How densely can fermions fill a Landau level with some angular momenta forbidden?

Two species of fermions, in equal numbers, occupy one Landau level of the infinite plane, with magnetic length 1, and m is a pair's relative angular momentum. We bound the greatest filling ν, in particles per flux quantum, at which (a) no like pair has m = 1, and no unlike pair m = 0 or 3; (b) no like pair has m = 1 or 3, and no unlike pair m = 0, 1 or 3; (c) no like pair has m = 1, 3 or 5, and no unlike pair m = 1.

Ceilings on ν are rounded up, and ratios come from the printed numbers.

A particle has on average aₘ ≥ 0 partners of relative angular momentum m in its own species, and bₘ ≥ 0 in the other. The guiding centres Rⱼ have three nonnegative structure factors s = ⟨|Σⱼσⱼ exp(ik·Rⱼ)|²⟩/N, averaged over angles. In s₊, σ = 1 and the mean density's peak is removed; in s₋, σ = ±1 by species; and in sₓ, σ flips the species. With [f] = ∫s f exp(−x/2) dx, x = k² and Laguerre's Lₘ(x),

aₘ = ν − 2(−1)ᵐ + ([Lₘ]₊ + [Lₘ]₋)/2, bₘ = ν + ([Lₘ]₊ − [Lₘ]₋)/2, [Lₘ]ₓ = (−1)ᵐ(2 − bₘ).

The last relation holds because swapping a pair's labels is, by the statistics, swapping its positions. Likewise aₘ = 0 for even m. A nonnegative function has a nonnegative moment, and adding amplitudes until only ν is left caps ν. Interval arithmetic proves each inequality for all x ≥ 0.

(a) a₁ = b₀ = b₃ = 0. Laughlin's Π(zᵢ − zⱼ)³, with the species apart, reaches ν = 1/3.
W₊ = 0.6325L₀ + 0.2475L₁ + 0.1195L₂ − 0.0005L₃ = 0.999 − 0.485x + 0.118x²/2 + 0.0005x³/6 ≥ 0
W₋ = 0.2385L₀ + 0.0945L₁ + 0.0475L₂ − 0.0005L₃ = 0.38 − 0.188x + 0.046x²/2 + 0.0005x³/6 ≥ 0
Y = 0.081L₀ − 0.153L₁ + 0.073L₂ = 0.001 + 0.007x + 0.073x²/2 ≥ 0

x | 0.5 | 1 | 2 | 4 | 7 | 10 | 15
W₊ | 0.771 | 0.573 | 0.266 | 0.008 | 0.524 | 2.132 | 7.280
W₋ | 0.292 | 0.215 | 0.097 | 0.001 | 0.220 | 0.883 | 3.016
Y | 0.014 | 0.045 | 0.161 | 0.613 | 1.839 | 3.721 | 8.319

So 0 ≤ [W₊]₊ + [W₋]₋ + [Y]ₓ + 0.001b₂ + 0.001a₃ = 2.008 − 1.998ν, and ν ≤ 1.0051.

(b) a₁ = a₃ = b₀ = b₁ = b₃ = 0. Halperin's state, with powers 5 (like) and 4 (unlike), reaches ν = 2/9.
W₊ = 0.55L₀ + 0.265L₁ + 0.1225L₂ + 0.0455L₃ + 0.017L₄ − 0.0005L₅ = 0.9995 − 0.712x + 0.356x²/2 − 0.1085x³/6 + 0.0145x⁴/24 + 0.0005x⁵/120 ≥ 0
W₋ = 0.218L₀ + 0.081L₁ + 0.1205L₂ + 0.0645L₃ + 0.019L₄ − 0.0005L₅ = 0.5025 − 0.589x + 0.423x²/2 − 0.1355x³/6 + 0.0165x⁴/24 + 0.0005x⁵/120 ≥ 0
Y = 0.003L₀ − 0.001L₁ + 0.002L₂ = 0.004 − 0.003x + 0.002x²/2 ≥ 0

x | 0.5 | 1 | 2 | 3.9 | 7 | 9.4 | 12.9
W₊ | 0.686 | 0.448 | 0.153 | 0.001 | 0.056 | 0.038 | 0.836
W₋ | 0.258 | 0.103 | 0.001 | 0.246 | 0.718 | 0.570 | 0.148
Y | 0.003 | 0.002 | 0.002 | 0.008 | 0.032 | 0.064 | 0.132

So 0 ≤ [W₊]₊ + [W₋]₋ + [Y]ₓ + 0.002b₄ + 0.001a₅ = 1.196 − 1.999ν, and ν ≤ 0.5983.

(c) a₁ = a₃ = a₅ = b₁ = 0. Halperin's state, with powers 7 (like) and 2 (unlike), reaches ν = 2/9.
W₊ = 0.363L₀ + 0.226L₁ + 0.168L₂ + 0.1095L₃ + 0.0745L₄ + 0.039L₅ + 0.0195L₆ = 0.9995 − 1.5005x + 1.626x²/2 − (19/16)x³/6 + 0.562x⁴/24 − 0.156x⁵/120 + 0.0195x⁶/720 ≥ 0
W₋ = W₊ ≥ 0

x | 0.5 | 1 | 1.9 | 4 | 6.3 | 6.6 | 10 | 15.5
W₊ | 0.429 | 0.136 | 0.0002 | 0.113 | 0.006 | 0.001 | 0.628 | 0.171

So 0 ≤ [W₊]₊ + [W₋]₋ = 1.002 − 1.999ν, and ν ≤ 0.5013.

Optimized ceilings on ν follow, first from the pair constraints up to a given m, and last with one group of them left out.

Constraints | (a) | (b) | (c) | Time
m ≤ 3 | 1.0001 | 0.6668 | – | 0.06 s
m ≤ 5 | 0.9091 | 0.5891 | 0.6667 | 0.1 s
m ≤ 7 | 0.9047 | 0.5805 | 0.5001 | 0.1 s
m ≤ 11 | 0.9040 | 0.5333 | 0.4877 | 0.2 s
m ≤ 15 | 0.9023 | 0.5300 | 0.4782 | 0.3 s
m ≤ 19 | 0.9021 | 0.5295 | 0.4753 | 0.4 s
m ≤ 18 without aₘ ≥ 0 | 0.9022 | 0.5298 | 0.4855 | –
m ≤ 19 without bₘ ≥ 0 | 0.9093 | 0.5827 | 0.4753 | –
m ≤ 19 without sₓ ≥ 0 | 0.9337 | 0.5719 | 0.4753 | –

So the greatest filling lies (a) between 1/3 and 0.9021, a ratio of 2.71; (b) between 2/9 and 0.5295, a ratio of 2.38; (c) between 2/9 and 0.4753, a ratio of 2.14. With pair constraints alone, the relaxations' optima begin with these uncertified amplitudes, where 0 means under 0.0005:

m | 0 | 1 | 2 | 3 | 4 | 5 | 6 | 7 | 8 | 9
(a) aₘ | 0 | 0 | 0 | 4.04 | 0 | 1.22 | 0 | 0.96 | 0 | 3.09
(a) bₘ | 0 | 2.93 | 0.80 | 0 | 0.004 | 0 | 2.58 | 0.23 | 1.87 | 0.96
(b) aₘ | 0 | 0 | 0 | 0 | 0 | 3.62 | 0 | 0 | 0 | 0.18
(b) bₘ | 0 | 0 | 2.70 | 0 | 0 | 1.81 | 0 | 0 | 0 | 0.09
(c) aₘ | 0 | 0 | 0 | 0 | 0 | 0 | 0 | 5.51 | 0 | 0.51
(c) bₘ | 0.94 | 0 | 0.13 | 0.60 | 0.003 | 1.04 | 0.49 | 0.53 | 0.95 | 0.99